Completing the square for a sextic potential in five dimensions

(a) A particle in five dimensions has H = −∇² + V with V = r⁶/2 + r⁴/2 + 9r² (ħ²/2m = 1). E₀ is its lowest energy. Bound E₀ from below by factorizing H, and from above by a trial state.
(b) E₀ is its lowest energy with angular momentum ℓ = 1. The rest is as in (a).
(c) E₀ is its lowest energy with angular momentum ℓ = 3. The rest is as in (a).

Bounds are rounded outwards (lower ones down, upper ones up). Gaps, and the percentages by which bounds miss, come from the rounded numbers as printed.

(a) The ground state has no node, so work among radial states. Here ∇²ψ = ψ″ + 4ψ′/r, with weight r⁴.

For real W(r), integrating ‖ψ′ + Wψ‖² by parts gives H = A†A + U, with A = d/dr + W and U = V + div W − W², where div W = W′ + 4W/r (it is enough to treat ψ that vanish near r = 0). As A†A ≥ 0, E₀ ≥ inf U, and a number lies under U if the difference can be written with no negative term.

With W = ar, U = r⁶/2 + r⁴/2 + (9 − a²)r² + 5a, and inf U is largest near a = 3.26. For W = 10r/3,
  div W = 50/3 and W² = 100r²/9
  U = r⁶/2 + r⁴/2 − 19r²/9 + 50/3
  U − 31/2 = r⁶/2 + r⁴/2 − 19r²/9 + 7/6 = (r² − 1)²(r²/2 + 59/72) + (49/72)(r² − 5/7)² ≥ 0
so E₀ ≥ 31/2 = 15.5.

With W = br³ + ar, U = (1/2 − b²)r⁶ + (1/2 − 2ab)r⁴ + (−a² + 7b + 9)r² + 5a, and inf U is largest near a = 3.18 and b = 0.224. For W = 9r³/40 + 127r/40,
  div W = 63r²/40 + 127/8 and W² = 81r⁶/1600 + 1143r⁴/800 + 16129r²/1600
  U = 719r⁶/1600 − 743r⁴/800 + 791r²/1600 + 127/8
  U − 127/8 = 719r⁶/1600 − 743r⁴/800 + 791r²/1600 = (719/1600)r²(r² − 743/719)² + 417r²/28760 ≥ 0
so E₀ ≥ 127/8 = 15.875.

Upper bound. The mean energy of any trial state is at least E₀. The state ψ = e^(−ar²/2) has ⟨rⁿ⁺²⟩/⟨rⁿ⟩ = (n + 5)/(2a), and kinetic energy 5a/2. So ⟨H⟩ = 5a/2 + 315/(16a³) + 35/(8a²) + 45/(2a), which has a minimum near a = 3.46, and a = 7/2 gives E₀ ≤ 35/4 + 45/98 + 5/14 + 45/7 = 3135/196 < 15.995.

So 15.875 ≤ E₀ ≤ 15.995, a gap of 0.75% of the zero-point energy. Numerically (uncertified) E₀ ≈ 15.9718. On the same scale the lower bounds 15.500 and 15.875 miss it by 3.0% and 0.61%, and the upper by 0.15%. In the numerical state, and for the last W, ⟨A†A⟩ makes up 3% of E₀ − 127/8 and ⟨U − 127/8⟩ the other 97%.

(b) Writing ψ = rYf(r), with Y a spherical harmonic, makes f a radial function in 7 dimensions, with ∇²f = f″ + 6f′/r and weight r⁶.

For real W(r), integrating ‖f′ + Wf‖² by parts gives H = A†A + U, with A = d/dr + W and U = V + div W − W², where div W = W′ + 6W/r (it is enough to treat f that vanish near r = 0).

With W = ar, U = r⁶/2 + r⁴/2 + (9 − a²)r² + 7a, and inf U is largest near a = 3.41. For W = 7r/2,
  div W = 49/2 and W² = 49r²/4
  U = r⁶/2 + r⁴/2 − 13r²/4 + 49/2
  U − 133/6 = r⁶/2 + r⁴/2 − 13r²/4 + 7/3 = (r² − 5/4)²(r²/2 + 23/32) + (33/32)(r² − 13/12)² ≥ 0
so E₀ ≥ 133/6 > 22.166.

With W = br³ + ar, U = (1/2 − b²)r⁶ + (1/2 − 2ab)r⁴ + (−a² + 9b + 9)r² + 7a, and inf U is largest near a = 3.25 and b = 0.248. For W = r³/4 + 13r/4,
  div W = 9r²/4 + 91/4 and W² = r⁶/16 + 13r⁴/8 + 169r²/16
  U = 7r⁶/16 − 9r⁴/8 + 11r²/16 + 91/4
  U − 817/36 = 7r⁶/16 − 9r⁴/8 + 11r²/16 + 1/18 = (r² − 4/3)²(7r²/16 + 23/768) + (3/256)(r² − 4/9)² ≥ 0
so E₀ ≥ 817/36 > 22.694.

Upper bound. The state f = e^(−ar²/2) has ⟨rⁿ⁺²⟩/⟨rⁿ⟩ = (n + 7)/(2a), and kinetic energy 7a/2. So ⟨H⟩ = 7a/2 + 693/(16a³) + 63/(8a²) + 63/(2a), which has a minimum near a = 3.62, and a = 7/2 gives E₀ ≤ 49/4 + 99/98 + 9/14 + 9 = 4489/196 < 22.904.

A more flexible state does better. Take f = (1 + 9r²/10)φ with φ = e^(−9r²/4), so that f′/φ = −81r³/20 − 27r/10. Averaging over the normalized φ², ⟨rⁿ⁺²⟩/⟨rⁿ⟩ = (n + 7)/9, so ⟨r²⟩ = 7/9, ⟨r⁴⟩ = 7/9, ⟨r⁶⟩ = 77/81, ⟨r⁸⟩ = 1001/729 and ⟨r¹⁰⟩ = 5005/2187. Then
  norm = ⟨81r⁴/100 + 9r²/5 + 1⟩ = 63/100 + 7/5 + 1 = 303/100
  kinetic = ⟨6561r⁶/400 + 2187r⁴/100 + 729r²/100⟩ = 6237/400 + 1701/100 + 567/100 = 15309/400
  potential = ⟨81r¹⁰/200 + 261r⁸/200 + 869r⁶/100 + 167r⁴/10 + 9r²⟩ = 1001/1080 + 29029/16200 + 66913/8100 + 1169/90 + 7 = 16723/540
and E₀ ≤ (15309/400 + 16723/540)/(303/100) < 22.852.

So 22.694 ≤ E₀ ≤ 22.852, a gap of 0.69% of the height above the bottom of the well. Numerically (uncertified) E₀ ≈ 22.8457. On the same scale the lower bounds 22.166 and 22.694 miss it by 3.0% and 0.66%, and the upper bounds 22.904 and 22.852 by 0.26% and 0.028%. In the numerical state, and for the last W, ⟨A†A⟩ makes up 2% of E₀ − 817/36 and ⟨U − 817/36⟩ the other 98%.

(c) Writing ψ = r³Yf(r), with Y a spherical harmonic, makes f a radial function in 11 dimensions, with ∇²f = f″ + 10f′/r and weight r¹⁰.

For real W(r), integrating ‖f′ + Wf‖² by parts gives H = A†A + U, with A = d/dr + W and U = V + div W − W², where div W = W′ + 10W/r (it is enough to treat f that vanish near r = 0).

With W = ar, U = r⁶/2 + r⁴/2 + (9 − a²)r² + 11a, and inf U is largest near a = 3.71. For W = 11r/3,
  div W = 121/3 and W² = 121r²/9
  U = r⁶/2 + r⁴/2 − 40r²/9 + 121/3
  U − 182/5 = r⁶/2 + r⁴/2 − 40r²/9 + 59/15 = (r² − 4/3)²(r²/2 + 5/6) + (r² − 14/9)² + 13/405 ≥ 0
so E₀ ≥ 182/5 = 36.4.

Upper bound. The state f = e^(−ar²/2) has ⟨rⁿ⁺²⟩/⟨rⁿ⟩ = (n + 11)/(2a), and kinetic energy 11a/2. So ⟨H⟩ = 11a/2 + 2145/(16a³) + 143/(8a²) + 99/(2a), which has a minimum near a = 3.92, and a = 4 gives E₀ ≤ 22 + 2145/1024 + 143/128 + 99/8 = 38489/1024 < 37.59.

So 36.40 ≤ E₀ ≤ 37.59, a gap of 3.2% of the height above the bottom of the well. Numerically (uncertified) E₀ ≈ 37.490. On the same scale the lower bound misses it by 2.9%, and the upper by 0.27%. In the numerical state, ⟨A†A⟩ makes up 13% of E₀ − 182/5 and ⟨U − 182/5⟩ the other 87%.